Two coupled potential curves

(a) A particle on the line with two internal states has H = −d²/dx² + [[V₁, C], [C, V₂]] (ħ²/2m = 1), with V₁ = 4x² + x, V₂ = 4x² − 6x and C = 3. Enclose its lowest energy E₀.
(b) As in (a), with V₁ = 4x² + 2x.
(c) As in (a), with V₁ = 4x² + 4x.

Bounds are rounded outwards (lower ones down, upper ones up). Gaps and percentages come from the rounded numbers as printed.

(a) Each channel obeys −d²/dx² ≥ W′ − W² with a W of its own. So with Uᵢ = Vᵢ + Wᵢ′ − Wᵢ², H ≥ E if U₁ > E and (U₁ − E)(U₂ − E) ≥ C² everywhere.

The uncoupled oscillators' W₁ = 2x + 1/4 and W₂ = 2x − 3/2 give the constants 31/16 and −1/4, so E₀ ≥ 27/32 − √((35/32)² + 9) > −2.3495.

Take W₁ = W₂ = 3x/2 − 3/4, and E = −7/3. Then
  U₁ − E = 7x²/4 + 13x/4 + 157/48 = (7/4)(x + 13/14)² + 37/21
  U₂ − E = 7x²/4 − 15x/4 + 157/48
  (U₁ − E)(U₂ − E) − C² = 49x⁴/16 − 7x³/8 − 71x²/96 − 157x/96 + 3913/2304 = (49/16)(x² − x/7 − 1/3)² + (119/96)(x − 185/238)² + 55667/91392
so E₀ ≥ −7/3 > −2.3334.

Upper bound. Put exp(−a(x − bᵢ)²/2) in channel i, with overlap exp(−a(b₁ − b₂)²/4). For a = 9/5, b₁ = 1/5 and b₂ = 3/5, the channels' energies are 9/10 + 10/9 + 9/25 = 1067/450 and 9/10 + 10/9 − 54/25 = −67/450, and their coupling is 3e^(−9/125). So E₀ ≤ 10/9 − √((63/50)² + 9e^(−18/125)) < −1.9516.

So −2.3334 ≤ E₀ ≤ −1.9516, a gap of 22% of the height above the lower adiabatic curve's minimum (1.77). Numerically (uncertified) E₀ ≈ −1.95617. On the same scale the lower bounds −2.3495 and −2.3334 miss it by 22% and 21%, and the upper by 0.26%.

(b) The uncoupled oscillators' W₁ = 2x + 1/2 and W₂ = 2x − 3/2 give the constants 7/4 and −1/4, so E₀ ≥ 3/4 − √(1² + 9) = 3/4 − √10 > −2.413.

Take W₁ = W₂ = 4x/3 − 2/3, and E = −7/3. Then
  U₁ − E = 20x²/9 + 34x/9 + 29/9 = (20/9)(x + 17/20)² + 97/60
  U₂ − E = 20x²/9 − 38x/9 + 29/9
  (U₁ − E)(U₂ − E) − C² = 400x⁴/81 − 80x³/81 − 44x²/27 − 116x/81 + 112/81 = (400/81)(x² − x/10 − 1/4)² + (64/81)(x − 17/16)² + 59/324
so E₀ ≥ −7/3 > −2.334.

Take W₁ = 17x/10 − 1/4 and W₂ = 9x/5 − 11/10, and E = −49/25. Then
  U₁ − E = 111x²/100 + 57x/20 + 1439/400 = (111/100)(x + 95/74)² + 3271/1850
  U₂ − E = 19x²/25 − 51x/25 + 51/20
  (U₁ − E)(U₂ − E) − C² = 2109x⁴/2500 − 123x³/1250 − 1247x²/5000 − 357x/5000 + 1389/8000 = (2109/2500)(x² − 41x/703 − 1/4)² + (192/10075)(x − 403/160)² + 85261x²/566618
so E₀ ≥ −49/25 = −1.96.

For a = 9/5, b₁ = 1/5 and b₂ = 3/5, the channels' energies are 9/10 + 10/9 + 14/25 = 1157/450 and 9/10 + 10/9 − 54/25 = −67/450, and their coupling is 3e^(−9/125). So E₀ ≤ 109/90 − √((34/25)² + 9e^(−18/125)) < −1.894.

So −1.960 ≤ E₀ ≤ −1.894, a gap of 3.9% of the height above the lower adiabatic curve's minimum (1.71). Numerically (uncertified) E₀ ≈ −1.8983. On the same scale the lower bounds −2.413, −2.334 and −1.960 miss it by 30%, 25% and 3.6%, and the upper by 0.25%.

(c) The uncoupled oscillators' W₁ = 2x + 1 and W₂ = 2x − 3/2 give the constants 1 and −1/4, so E₀ ≥ 3/8 − √((5/8)² + 9) = 3/8 − √601/8 > −2.6895.

Take W₁ = W₂ = x − 1/2, and E = −5/2. Then
  U₁ − E = 3x² + 5x + 13/4 = 3(x + 5/6)² + 7/6
  U₂ − E = 3x² − 5x + 13/4
  (U₁ − E)(U₂ − E) − C² = 9x⁴ − 11x²/2 + 25/16 = 9(x² − 5/12)² + 2x²
so E₀ ≥ −5/2 = −2.5.

Take W₁ = 3x/2 + 1/4 and W₂ = 7x/4 − 1, and E = −39/20. Then
  U₁ − E = 7x²/4 + 13x/4 + 271/80 = (7/4)(x + 13/14)² + 263/140
  U₂ − E = 15x²/16 − 5x/2 + 27/10
  (U₁ − E)(U₂ − E) − C² = 105x⁴/64 − 85x³/64 − 287x²/1280 + 49x/160 + 117/800 = (105/64)(x² − 17x/42 − 1/5)² + (169/33024)(x + 258/65)² + 60923x²/385280
so E₀ ≥ −39/20 = −1.95.

For a = 7/4, b₁ = −1/20 and b₂ = 1/2, the channels' energies are 7/8 + 8/7 − 19/100 = 2559/1400 and 7/8 + 8/7 − 2 = 1/56, and their coupling is 3e^(−847/6400). So E₀ ≤ 323/350 − √((181/200)² + 9e^(−847/3200)) < −1.8567.

So −1.9500 ≤ E₀ ≤ −1.8567, a gap of 6.0% of the height above the lower adiabatic curve's minimum (1.55). Numerically (uncertified) E₀ ≈ −1.86369. On the same scale the lower bounds −2.6895, −2.5000 and −1.9500 miss it by 53%, 41% and 5.6%, and the upper by 0.45%.